Error bounds on the π population of N1 in 1,3-azaborine

1,3-Azaborine, C₄H₆BN, is the planar ring NH–CH–BH–CH–CH–CH, numbered 1 to 6 in that order. The ring atoms lie on a circle in the yz plane, with z pointing from its centre to N1 and numbers increasing from +z towards +y, and outside bonds are radial. It has N1–C2 = 1.35, C2–B3 = 1.51, B3–C4 = 1.52, C4–C5 = 1.40, C5–C6 = 1.40, C6–N1 = 1.35, N–H = 1.01, C–H = 1.09 and B–H = 1.19 Å. Ĥ is the Coulomb Hamiltonian of 6 π electrons (36 more are frozen) in 6 orbitals: π₁² π₂² π₃² of Hartree–Fock (RHF) in cc-pVDZ, and the 3 virtual π combinations closest to the STO-3G space. Its rounded integrals define a finite-basis problem, not the continuum one. Energies are in mEh, with totals counted from E(RHF) = −234.091 Eh. The Fock levels are π₁ −574 (58% on N1), π₂ −376 (45% on C5), π₃ −274 (30% on C2), π₄ 186 (28% each on C2 and C4), π₅ 270 (34% on C5) and π₆ 463 (37% on B3). Percentages are uncertified weights of orbitals on atoms and, below, of vectors in excitations i → a of the RHF determinant (only the largest are listed).

ψ is the lowest of 175 ¹A′ states (in Cs), and A is the π population of N1, the number of electrons in its atomic orbital. Operators are projected on these states. Atomic orbitals are the valence STO-3G functions, projected on the active orbitals and Löwdin-orthogonalized. Enclose ⟨A⟩ in ψ from the means E, a and standard deviations σ, Δ of Ĥ, A in trial states φ: configuration interaction truncated by excitation rank. A sharp floor under the second level may be used. Bounds are rounded outwards. Widths are taken from the printed bounds; other table entries, intermediate steps and diagnostics use unrounded values.

As an exception, ratios quoted in the text come from the printed numbers. Bounds on sin θ and the margin after ± are rounded up, and the worst-case cos θ down.

The one-electron matrix of A has the rounded eigenvalues 0 (×5), 1. Filling the unrounded ones from either end with 3 pairs gives A₋ = 0 ≤ A ≤ A₊ = 2. Shell by shell, RHF gives 2×0.5762 (π₁) + 2×0.1342 (π₂) + 2×0.0106 (π₃) ≈ 1.442. The determinant's Δ² = 2×0.362² (π₁ → π₄) + 2×0.175² (π₂ → π₄) + 2×0.160² (π₁ → π₆) + 2×0.0772² (π₂ → π₆) + 2×0.0634² (π₁ → π₅) + 2×0.0492² (π₃ → π₄) + … ≈ 0.634², and its σ² = 216² is 14% π₃² → π₄², 14% π₂ π₃ → π₄ π₅ and 9.5% π₁² → π₄². The second ¹A′ level (44% π₃ → π₄), rounded down, is β = 200. A verified Cholesky factorization of Ĥ − β plus a rank-one term proves that only ψ lies below it (this step needs the whole matrix, and is not timed below).

Write ψ = φ cos θ + χ sin θ, with χ ⊥ φ. Any admixture of levels above β adds to the spread of φ's energy, so (Temple, Eckart) tan θ ≤ σ/(β − E), which for CISD is 56.03/(200 + 56.0): at worst, sin θ = 0.2139 and cos θ = 0.9768. If B ⪰ 0 has mean b in φ, Cauchy–Schwarz gives ⟨B⟩ ≥ ⟨ψ|B|φ⟩²/b ≥ (b cos θ − Δ sin θ)²/b for a positive bracket (Weinhold). Here a = 1.427 and Δ = 0.5811. For B = A the bracket is 1.427×0.9768 − 0.5811×0.2139 = 1.270, so ⟨A⟩ ≥ 1.270²/1.427 ≈ 1.13. For B = 2 − A the bracket is 0.573×0.9768 − 0.5811×0.2139 = 0.435, so ⟨A⟩ ≤ 2 − 0.435²/0.573 ≈ 1.67. Without Δ, the bound a ± (A₊ − A₋) sin θ = 1.427 ± 0.428 is 1.6 times as wide.

The same steps for each trial state, with the milliseconds taken to find it, give:
φ | dimension | ms | E | σ | a | Δ | sin θ ≤ | lower | upper
RHF | 1 | <0.1 | 0.0 | 216 | 1.442 | 0.634 | 0.734 | 0.18 | A₊
CISD | 55 | 0.5 | −56.0 | 56.0 | 1.427 | 0.581 | 0.214 | 1.13 | 1.67
CISDT | 120 | 1 | −56.4 | 52.1 | 1.426 | 0.581 | 0.200 | 1.15 | 1.66
CISDTQ | 165 | 2 | −58.0 | 4.74 | 1.424 | 0.578 | 0.0184 | 1.402 | 1.446
CISDTQ5 | 174 | 2 | −58.0 | 4.34 | 1.424 | 0.578 | 0.0169 | 1.404 | 1.444

Every interval contains the RHF value, 1.4421, so the direction of the correlation shift is not decided. The width at CISDTQ5 is 2.2 times 0.0179, the distance from RHF's 1.4421 to the uncertified true 1.4242.

Diagonalization (uncertified) gives E₀ = −58.06 and ⟨A⟩ = 1.4242, and locates the slack. For some of the trial states, the table compares the bound on sin θ that an exact E₀ would allow with the true value, and then shows what the error χ is made of and how much it changes ⟨A⟩:
φ | E − E₀ | Eckart's √((E − E₀)/(β − E₀)) | true sin θ | χ | unsigned cosine of χ and (A − a)φ | linear term, sin 2θ ⟨χ, Aφ⟩ | ⟨A⟩ − a
CISD | 2.1 | 0.090 | 0.039 | 71% quadruples | 0.067 | −0.0031 | −0.0033
CISDT | 1.7 | 0.082 | 0.034 | 92% quadruples | 0.030 | −0.0012 | −0.0014
CISDTQ | 0.0088 | 0.0059 | 0.0019 | 65% 6-fold excitations | 0.026 | −5.7×10⁻⁵ | −5.9×10⁻⁵
CISDTQ5 | 0.0066 | 0.0051 | 0.0015 | 98% 6-fold excitations | 0.013 | −2.3×10⁻⁵ | −2.4×10⁻⁵

At CISDT, the bound on sin θ is 5.9 times the truth: it allows for an error only 258 above E₀, while the root-mean-square excitation is 1510. For CISDT, (A − a)φ is 92% singles and χ mainly quadruples, and taking the two as parallel overstates the linear term 33-fold.

With CISDTQ5's sin θ ≤ 0.0169, the same quantity at some other places is bounded too:
place | range | RHF | a | Δ | lower | upper
C2 | [0, 2] | 0.985 | 0.997 | 0.618 | 0.976 | 1.019
B3 | [0, 2] | 0.587 | 0.580 | 0.595 | 0.559 | 0.600
C4 | [0, 2] | 0.899 | 0.913 | 0.608 | 0.892 | 0.934
C5 | [0, 2] | 1.011 | 1.008 | 0.618 | 0.986 | 1.029
C6 | [0, 2] | 1.076 | 1.079 | 0.609 | 1.057 | 1.100

This proves the order B3 < C4 < {C2, C5} < C6 < N1.